Weighted clusters for a compass–Γ-type model on the rhombus-decorated triangular lattice, Γ = −0.3

Spins 1/2 with Pauli matrices σ = (X, Y, Z) sit on the infinite triangular lattice with every bond replaced by two paths of two bonds. Its 2D cell has seven sites (A, B1 to B6), and B1(−1,1) is B1 shifted by (−1,1) cells. Each cell's twelve bonds are equivalent, with K = 1: x-bonds A–B1(−1,1), A–B3, A–B4(−1,0), A–B5(−1,0); y-bonds A–B1, A–B2, A–B3(1,−1), A–B6; z-bonds A–B2(0,1), A–B4, A–B5, A–B6(0,1).
H = Σ K σᵞᵢσᵞⱼ + Γ Σ (σᵅᵢσᵝⱼ + σᵝᵢσᵅⱼ) counts each bond once, with Γ = −0.3. Here γ is the bond's own axis, and α and β are the other two. Bound the ground-state energy per site, e.

Bounds are rounded outwards (lower ones down, upper ones up). Unless stated otherwise, gaps and percentages come from the printed numbers.

Let k be the mean of ⟨σᵞσᵞ⟩ over the bonds and g that of ⟨σᵅσᵝ + σᵝσᵅ⟩ over the bonds. Then e = (12/7)k − (18/35)g. A symmetry that permutes the bonds' axes permutes X, Y and Z with them, by a rotation that includes time reversal if the permutation is odd. One bond is diagonal in Bell states, with levels −1, −1, 1.6, 0.4. Term by term, e ≥ −(12/7) × 1 > −1.7143.

Any state bounds e from above. These repeat a unit along the given cell vectors, perhaps with commuting or disjoint gates on top, so that interval arithmetic can evaluate them on the infinite lattice.
optimized unit | repeated by | e ≤
14 unentangled spins | (1,0) (1,−2) | −0.8642
14 spins with 24 commuting gates exp(−iθSᶻSᶻ), one a bond, in local axes | (1,0) (1,−2) | −0.8973
one 16-site, one 11-site and one 1-site cluster | (2,0) (0,2) | −0.8930
one 14-site cluster joined by two 4-site gates | (1,0) (1,−2) | −0.9022

For Anderson's cluster bound, spread one cell's total couplings, 12 for k and −3.6 for g, over the matching terms in a cluster, to make an operator W. Averaged over its symmetry copies, ⟨W⟩ = 7e in the ground state, so e ≥ λ/7 for its lowest eigenvalue λ. The weights can be tuned, and other terms added with weights that cancel over equivalent places, since neither changes that average. These are five of 38 clusters tried with tuned weights, each the best trade-off of bound and simplicity in its size range, except II, picked as a weaker contrast:
I, A with four of its twelve neighbours: A, B1(−1,1), B1, B2, B2(0,1)
II, a hexagon: A, B1, A(1,−1), B5(0,−1), A(0,−1), B2
III, B1 with its two neighbours and four further sites: B1, A, A(1,−1), B5, B2(1,0), B5(−1,0), B2(1,−1)
IV, B1 with its two neighbours and five further sites: B1, A, A(1,−1), B3(1,−1), B5, B2(1,0), B5(−1,0), B2(1,−1)
V, B1 with its two neighbours and seven further sites: B1, A, A(1,−1), B3(1,−1), B2, B5(0,−1), B5, B2(1,0), B5(−1,0), B2(1,−1)

The table has certified lower bounds on e, with the number of free weights in brackets. The gap is from a row's best bound to the best trial state's energy, relative to that energy's magnitude, 0.9022.
cluster | sites | bonds | equal weights | tuned weights | added pair terms | added four-site terms | gap | seconds
I | 5 | 4 | −1.2078 | −1.1404 (2) | −1.1352 (13) | none free | 26% | 0.2
II | 6 | 6 | −1.2996 | none free | none free | none free | 44% | <0.1
III | 7 | 6 | −1.1286 | −1.1114 (4) | −1.0791 (36) | not run | 20% | 0.9
IV | 8 | 8 | −1.1019 | −1.0907 (6) | −1.0517 (50) | not run | 17% | 2
V | 10 | 10 | −1.1448 | −1.0872 (8) | not run | not run | 21% | 5
On IV, tuned weights close 5.6% of the gap from −1.1019 and added pair terms 20%. The 5 sites of I beat the 6 of II by 0.1644.

Number the sites of IV from 1 to 8. Each row's terms share its weight evenly.
for | terms | equal weight | mean in a ground state of that W | tuned weight
k | 1–2, 1–3 | 3 | −0.592 | 2.59
k | 2–4, 3–4 | 3 | −0.592 | 2.56
k | 2–5, 3–6 | 3 | −0.589 | 3.01
k | 2–7, 3–8 | 3 | −0.351 | 3.84
g | 1–2, 1–3 | −0.9 | 0.324 | −0.72
g | 2–4, 3–4 | −0.9 | 0.324 | −0.7
g | 2–5, 3–6 | −0.9 | 0.301 | −1.01
g | 2–7, 3–8 | −0.9 | 0.539 | −1.17
Equal weights let k be −0.592 on 2–4 but −0.351 on the equivalent 2–7. Tuning gives these two terms the weights 1.3 and 1.9, and both means become −0.532 in a mixture of the tuned W's lowest states. With these rounded weights, interval Cholesky factorization proves W ≥ −7.6350, so e ≥ −1.0908. The table's −1.0907 comes from a separate certificate, with the weights tuned to seven decimals.

That optimum still tells apart operators that the lattice makes equivalent. Added terms equalize the sets (a) and (b) in turn, each the best of up to four tried, using five of the 44 further free weights.
set | added terms | mean just before its turn | weight
(a) | X₁Z₅, Y₁Z₆ | −0.588 | −0.28
(a) | X₁Y₆, Y₁X₅ | −0.328 | −0.1
(a) | X₅Z₆, Z₅Y₆ | 0.402 | 0.38
(b) | Z₁X₂, Z₁Y₃ | 0.090 | 0.02
(b) | X₂Z₄, Y₃Z₄ | 0.050 | −0.24
(b) | X₂Y₅, Y₃X₆ | 0.230 | 0.22
(b) | Z₃X₈, Z₂Y₇ | 0.170 | 0
The eight earlier weights are now 2.94, 2.59, 3.43, 3.04, −1.14, −0.63, −1.18, −0.65. With this rounding, W ≥ −7.3732, so e ≥ −1.0534, a gain of 0.0374. With unrounded weights, the two steps bring 92% and 8% of the gain. The table's −1.0517 comes from a separate certificate, with all 50 free weights tuned to seven decimals.

The best lower bound is the table's entry for IV with added pair terms, whose certificate isn't printed. So −1.0517 ≤ e ≤ −0.9022, which is 0.0380 to 0.1875 below the unentangled state's −0.8642.
uncertified mean | optimum of cluster IV | best trial state | difference × coefficient in e
k | −0.5312 | −0.4186 | 0.1930
g | 0.2742 | 0.3591 | −0.0437
The last column adds up to 0.1493, which differs from cluster IV's gap of 0.1495 owing to rounding.

Retuning cluster IV, without added terms, at other values of Γ gives these bounds, beside its uncertified means:
Γ | e ≥ | k | g
−0.9 | −1.6032 | −0.37 | 0.63
−0.7 | −1.4015 | −0.43 | 0.55
−0.5 | −1.2293 | −0.49 | 0.46
−0.1 | −0.9930 | −0.56 | 0.21
0.1 | −0.9930 | −0.56 | −0.21
0.5 | −1.2293 | −0.49 | −0.46
Used as a trial state at another Γ, the original ground state has energy e + ((12/7)g)(Γ + 0.3), which can't be below that row's bound. Since e ≤ −0.9022, Γ = 0.1 gives g ≥ (−0.9930 + 0.9022)/(24/35) ≥ −0.133 and Γ = −0.9 gives g ≤ (−1.6032 + 0.9022)/(−36/35) ≤ 0.682.